Effective mass along ∇x from the ground state's density, in a body-centred cubic lattice with space group Ia3̄

In the infinite continuum, H = −∇² + (∇²√ρ)/√ρ has ground state √ρ, where

ρ = 1 − 0.3 C₁ − 0.2 C₂
C₁ = cos 2x + cos 2y + cos 2z
C₂ = sin 2x cos y sin z + cyclic

For small k along ∇x the lowest band is φ|k|². Bound φ = m/m*, which is also a mean-field condensate's superfluid fraction at this density. “+ cyclic” adds the two images, under x → y → z → x, of all the terms before it in its sum.

Bounds are rounded outwards (lower ones down, upper ones up). Percentages come from the printed numbers.

For periodic u, the state √ρ exp(iκ(x + u)) has energy κ²J, where J = ⟨ρ|∇(x + u)|²⟩ is a mean over the cell. The best u is exact to order κ², so φ = min J. Subdividing the cell proves 0.09 ≤ ρ ≤ 1.91, so φ ≥ 0.09. By Cauchy–Schwarz, any conserved current also gives a lower bound. A uniform one gives φ ≥ 1/⟨1/ρ⟩ ≥ 0.78, and straight streamlines (Leggett) the mean of each line's harmonic mean, φ ≥ 0.92. At fixed x, ρ averages to 1 − 0.3 cos 2x, so the best u(x) gives the harmonic mean of that, φ ≤ 0.954.

Any u has a residual r = ∇·ρ∇(x + u), and correcting it would lower J by exactly ⟨r (−∇·ρ∇)⁻¹ r⟩. Replacing ρ there by its extremes puts the minimum between J − R/0.09 and J − R/1.91, where R = ⟨r (−∇²)⁻¹ r⟩. These 30 waves are needed, with −∇²f = tf:

wave | t | mean square
f₁ = sin 2x | 4 | 1/2
f₂ = cos 2x cos y sin z | 6 | 1/8
f₃ = cos x sin 2y cos z | 6 | 1/8
f₄ = sin x sin y sin 2z | 6 | 1/8
f₅ = cos y sin z | 2 | 1/4
f₆ = sin 2x cos 2y | 8 | 1/4
f₇ = sin 2x cos 2z | 8 | 1/4
f₈ = cos 3y sin z | 10 | 1/4
f₉ = cos y sin 3z | 10 | 1/4
f₁₀ = cos 3x sin 2y cos z | 14 | 1/8
f₁₁ = sin 3x sin y sin 2z | 14 | 1/8
f₁₂ = cos 2x cos 3y sin z | 14 | 1/8
f₁₃ = cos 2x cos y sin 3z | 14 | 1/8
f₁₄ = sin x sin 3y sin 2z | 14 | 1/8
f₁₅ = cos x sin 2y cos 3z | 14 | 1/8
f₁₆ = sin 4x | 16 | 1/2
f₁₇ = cos 4x cos y sin z | 18 | 1/8
f₁₈ = cos x sin 4y cos z | 18 | 1/8
f₁₉ = sin x sin y sin 4z | 18 | 1/8
f₂₀ = cos 3y sin 3z | 18 | 1/4
f₂₁ = sin 4x cos 2y | 20 | 1/4
f₂₂ = sin 4x cos 2z | 20 | 1/4
f₂₃ = sin 2x cos 4y | 20 | 1/4
f₂₄ = sin 2x cos 4z | 20 | 1/4
f₂₅ = sin 3x sin 3y sin 2z | 22 | 1/8
f₂₆ = cos 3x sin 2y cos 3z | 22 | 1/8
f₂₇ = cos 2x cos 3y sin 3z | 22 | 1/8
f₂₈ = sin 4x cos 2y cos 2z | 24 | 1/8
f₂₉ = sin 2x cos 4y cos 2z | 24 | 1/8
f₃₀ = sin 2x cos 2y cos 4z | 24 | 1/8

∇x·∇C₁ = −2 f₁ and ∇x·∇C₂ = 2 f₂ + f₃ − f₄. So u = 0 has r = 0.6 f₁ − 0.4 f₂ − 0.2 f₃ + 0.2 f₄ and R = 0.6²×(1/2)/4 + 0.4²×(1/8)/6 + 0.2²×(1/8)/6 + 0.2²×(1/8)/6 ≈ 0.05000, giving 0.444 ≤ φ ≤ 0.974, which gains nothing from below. Next vary u in f₁, f₂, f₃ and f₄.

−∇·(C₁∇f₁) = 4 f₆ + 4 f₇ + 4 f₁₆
−∇·(C₂∇f₁) = f₃ + f₄ − 3 f₁₀ + 3 f₁₁ − 4 f₁₇
−∇·(C₁∇f₂) = f₅ + 4 f₁₂ + 4 f₁₃ + 5 f₁₇
−∇·(C₂∇f₂) = (3/8) f₃ − (3/8) f₄ + (7/8) f₁₀ + (7/8) f₁₁ − (7/8) f₁₄ − (7/8) f₁₅ + f₁₆ + (5/4) f₂₁ − (5/4) f₂₂ + (11/8) f₂₅ − (11/8) f₂₆ − (3/2) f₂₈
−∇·(C₁∇f₃) = 4 f₃ + 4 f₁₀ + 4 f₁₅ + 5 f₁₈
−∇·(C₂∇f₃) = (1/4) f₁ + (3/8) f₂ + (3/8) f₄ + (1/8) f₅ + (1/2) f₇ − (5/8) f₈ + (5/8) f₉ + (7/8) f₁₁ − (7/8) f₁₂ + (7/8) f₁₃ + (7/8) f₁₄ − (9/8) f₂₀ − (5/4) f₂₃ + (11/8) f₂₅ − (11/8) f₂₇ − (3/2) f₂₉
−∇·(C₁∇f₄) = −4 f₄ + 4 f₁₁ + 4 f₁₄ + 5 f₁₉
−∇·(C₂∇f₄) = (1/4) f₁ − (3/8) f₂ + (3/8) f₃ + (1/8) f₅ − (1/2) f₆ − (5/8) f₈ + (5/8) f₉ − (7/8) f₁₀ + (7/8) f₁₂ − (7/8) f₁₃ − (7/8) f₁₅ − (9/8) f₂₀ − (5/4) f₂₄ + (11/8) f₂₆ + (11/8) f₂₇ + (3/2) f₃₀

With coefficients c₁, c₂, c₃ and c₄, J = 1 − 0.6 c₁ + 0.1 c₂ + 0.05 c₃ − 0.05 c₄ + 2 c₁² − 0.05 c₁c₃ − 0.05 c₁c₄ + 0.75 c₂² − 0.01875 c₂c₃ + 0.01875 c₂c₄ + 0.6 c₃² − 0.01875 c₃c₄ + 0.9 c₄². Near its minimum, u = 0.15 f₁ − 0.07 f₂ − 0.04 f₃ + 0.03 f₄ has J ≈ 0.94995 and
r = −0.0005 f₁ + 0.01475 f₂ + 0.019 f₃ + 0.01625 f₄ − 0.02125 f₅ + 0.177 f₆ + 0.176 f₇ + 0.00125 f₈ − 0.00125 f₉ − 0.1555 f₁₀ + 0.10675 f₁₁ − 0.07175 f₁₂ − 0.09625 f₁₃ + 0.04125 f₁₄ − 0.041 f₁₅ + 0.166 f₁₆ − 0.225 f₁₇ − 0.06 f₁₈ + 0.045 f₁₉ + 0.00225 f₂₀ − 0.0175 f₂₁ + 0.0175 f₂₂ + 0.01 f₂₃ − 0.0075 f₂₄ − 0.03025 f₂₅ + 0.0275 f₂₆ + 0.01925 f₂₇ + 0.021 f₂₈ + 0.012 f₂₉ + 0.009 f₃₀.
Then R ≈ 0.00377 (its largest parts being 26% from f₆, 26% from f₇ and 23% from f₁₆), so 0.908 ≤ φ ≤ 0.948. The best u has the symmetry of ∇x·∇ρ, and all such waves up to a cutoff give:

symmetrized waves in u | J ≤ | φ ≥ | φ ≤ | width/(1 − φ) | time
5 with t ≤ 6 | 0.950 | 0.908 | 0.948 | 73% | 1 ms
16 with t ≤ 14 | 0.948 | 0.930 | 0.947 | 31% | 42 ms
39 with t ≤ 26 | 0.9453 | 0.9435 | 0.9452 | 3.1% | 2 ms
94 with t ≤ 50 | 0.94501 | 0.94474 | 0.94500 | 0.47% | 2 ms
214 with t ≤ 86 | 0.944965 | 0.944929 | 0.944964 | 0.064% | 3 ms
474 with t ≤ 148 | 0.9449587 | 0.9449551 | 0.9449586 | 0.0064% | 14 ms

So 1.0582474 ≤ m*/m ≤ 1.0582514. Second order in ρ − 1 gives 1 − 0.05000, which is provably too high, by about 9.2% of 1 − φ.

Changing the modulation gives:

ρ | second order | certified φ
1 − 0.15 C₁ − 0.1 C₂ | 0.9875 | [0.9872, 0.9873]
1 − 0.2 C₂ | 0.9950 | [0.9948, 0.9949]
1 − 0.3 C₁ | 0.9550 | [0.9510, 0.9511]